Stability against breakup of charges (−1, −1, −1, +2, +2) of masses (2, 2, 2, 1, 1)

Five point charges move in continuous three-dimensional space, with H = Σ pᵢ²/2mᵢ + Σᵢ<ⱼ qᵢqⱼ/rᵢⱼ and ħ = 1. Particles 1 to 5 have charges −1, −1, −1, +2, +2 and masses 2, 2, 2, 1, 1. E is the bottom of the spectrum, at zero total momentum. No exclusion principle is imposed, as if identical particles were bosons or all had different internal states. Labels such as 14 name groups of particles. Is there a bound state, and by how much?

All bounds are rounded outwards (lower ones down, upper ones up), with T and the required −V rounded up. Percentages come from the printed numbers and, except the first trial function's, are rounded down.

By the HVZ theorem the continuum starts at the lowest breakup into two fragments. A trial energy proves binding only against lower bounds on those. A fragment with no attraction counts as 0, and a pair with attraction −g/r and ν = 1/mᵢ + 1/mⱼ has −g²/(2ν). Triples are bounded below by a verified local energy (Barta) or by their pairs, and quadruples by a splitting into triples. Upper bounds come from Gaussians or from their own breakups. Rounded outwards:
14, 15, 24, 25, 34, 35: g = 2, ν = 1.5, energy [−1.3334, −1.3333]
124, 125, 134, 135, 234, 235: [−2.0180, −2.0150], at least 51% below its pair 14
145, 245, 345: [−1.3355, −1.3333], not shown to be below its pair 14
1234, 1235: [−2.2636, −2.1128]
1245, 1345, 2345: [−3.1018, −2.6666]

The breakups, up to symmetry, are:
fragments | their charges | energy
124 + 35 | 0, +1 | [−3.3514, −3.3483]
1245 + 3 | +2, −1 | [−3.1018, −2.6666]
1234 + 5 | −1, +2 | [−2.2636, −2.1128]
145 + 23 | +3, −2 | [−1.3355, −1.3333]
123 + 45 | −3, +4 | 0
The lowest is 124 + 35.

A first trial function is exp(−Σ aᵢⱼrᵢⱼ²), with a₁₄ = a₁₅ = a₂₄ = a₂₅ = a₃₄ = a₃₅ = 0.16 and the rest zero. Its kinetic energy is (3/2)Σaν ≈ (3/2)(6 × 0.16 × 1.5) ≈ 2.16. Each ⟨1/r⟩ is √(8/(πΩ)), where Ω is the pair's resistance in a network of conductances aᵢⱼ: Ω₁₂ = Ω₁₃ = Ω₂₃ = 6.250, Ω₁₄ = Ω₁₅ = Ω₂₄ = Ω₂₅ = Ω₃₄ = Ω₃₅ = 4.167, Ω₄₅ = 4.167. The potential energy is 3 × 0.6383 − 12 × 0.7817 + 4 × 0.7817 ≈ −4.34. The total, about −2.18, is 35% short of −3.3514.

Sums of such Gaussians, symmetrized and with every aᵢⱼ locally optimized as a random search adds terms, under a growing cap on their widths, give in ball arithmetic the upper bounds U. Margins are relative, and rounded down.
Gaussians | U | margin below −3.3514 | below −3.3483 (no proof) | seconds
1 | −3.26 | −2.73% | −2.64% | 0.02
4 | −3.60 | 7.41% | 7.51% | 0.1
12 | −3.67 | 9.50% | 9.60% | 0.7
35 | −3.6856 | 9.97% | 10.0% | 2.2
100 | −3.6875 | 10.0% | 10.1% | 9.0
300 | −3.6877 | 10.0% | 10.1% | 58

U first passes −3.3514 with four Gaussians. The system is bound, by at least 0.336. A separate splitting of H into triples gives E ≥ −4.899, so the binding energy is at most 1.56.

In the last trial state (⟨1/r⟩ is rounded so as to raise the energy, and ⟨r⟩ is uncertified):
pairs | qᵢqⱼ | ⟨1/r⟩ | ⟨r⟩ | ⟨r⟩ of the pair alone
12, 13, 23 | +1 | 0.76540 | 1.69 | –
14, 15, 24, 25, 34, 35 | −2 | 1.0120 | 1.51 | 1.13
45 | +4 | 0.61830 | 2.00 | –
Its potential energy is thus V ≤ −7.3746, and its kinetic energy is found to be T ≤ 0.94907/m₁ + 0.94907/m₂ + 0.94907/m₃ + 1.1321/m₄ + 1.1321/m₅. For other masses the same state, best dilated, gives E ≤ −V²/(4T). That proves binding if it's below each breakup whose fragments don't have opposite charges, since a 1/r tail binds any that do. For a fragment of three or more, lighter particles keep the lower bound, and ones f times as heavy at worst multiply it by f. For example:
change | T | E ≤ | those breakups ≥ | verdict
m₁ × 0.8 | 3.8065 | −3.571 | −3.352 (124 + 35) | bound
m₁ × 1.25 | 3.5929 | −3.784 | −3.856 (124 + 35) | undecided
m₄ × 0.8 | 3.9709 | −3.423 | −3.352 (124 + 35) | bound
m₄ × 1.25 | 3.4614 | −3.927 | −3.856 (124 + 35) | bound
m₁, m₂ and m₃ × 0.8 | 4.0438 | −3.362 | −3.249 (124 + 35) | bound
m₁, m₂ and m₃ × 1.25 | 3.4031 | −3.995 | −3.952 (124 + 35) | bound
m₄ and m₅ × 0.8 | 4.2539 | −3.196 | −3.161 (124 + 35) | bound
m₄ and m₅ × 1.25 | 3.2350 | −4.202 | −4.061 (124 + 35) | bound
At the original masses it's enough that −V ≥ 7.0313 > √(4 × 3.6879 × 3.3514). The repulsions add up to at most 4.770 and can only raise thresholds, so they could all be 7.1% stronger.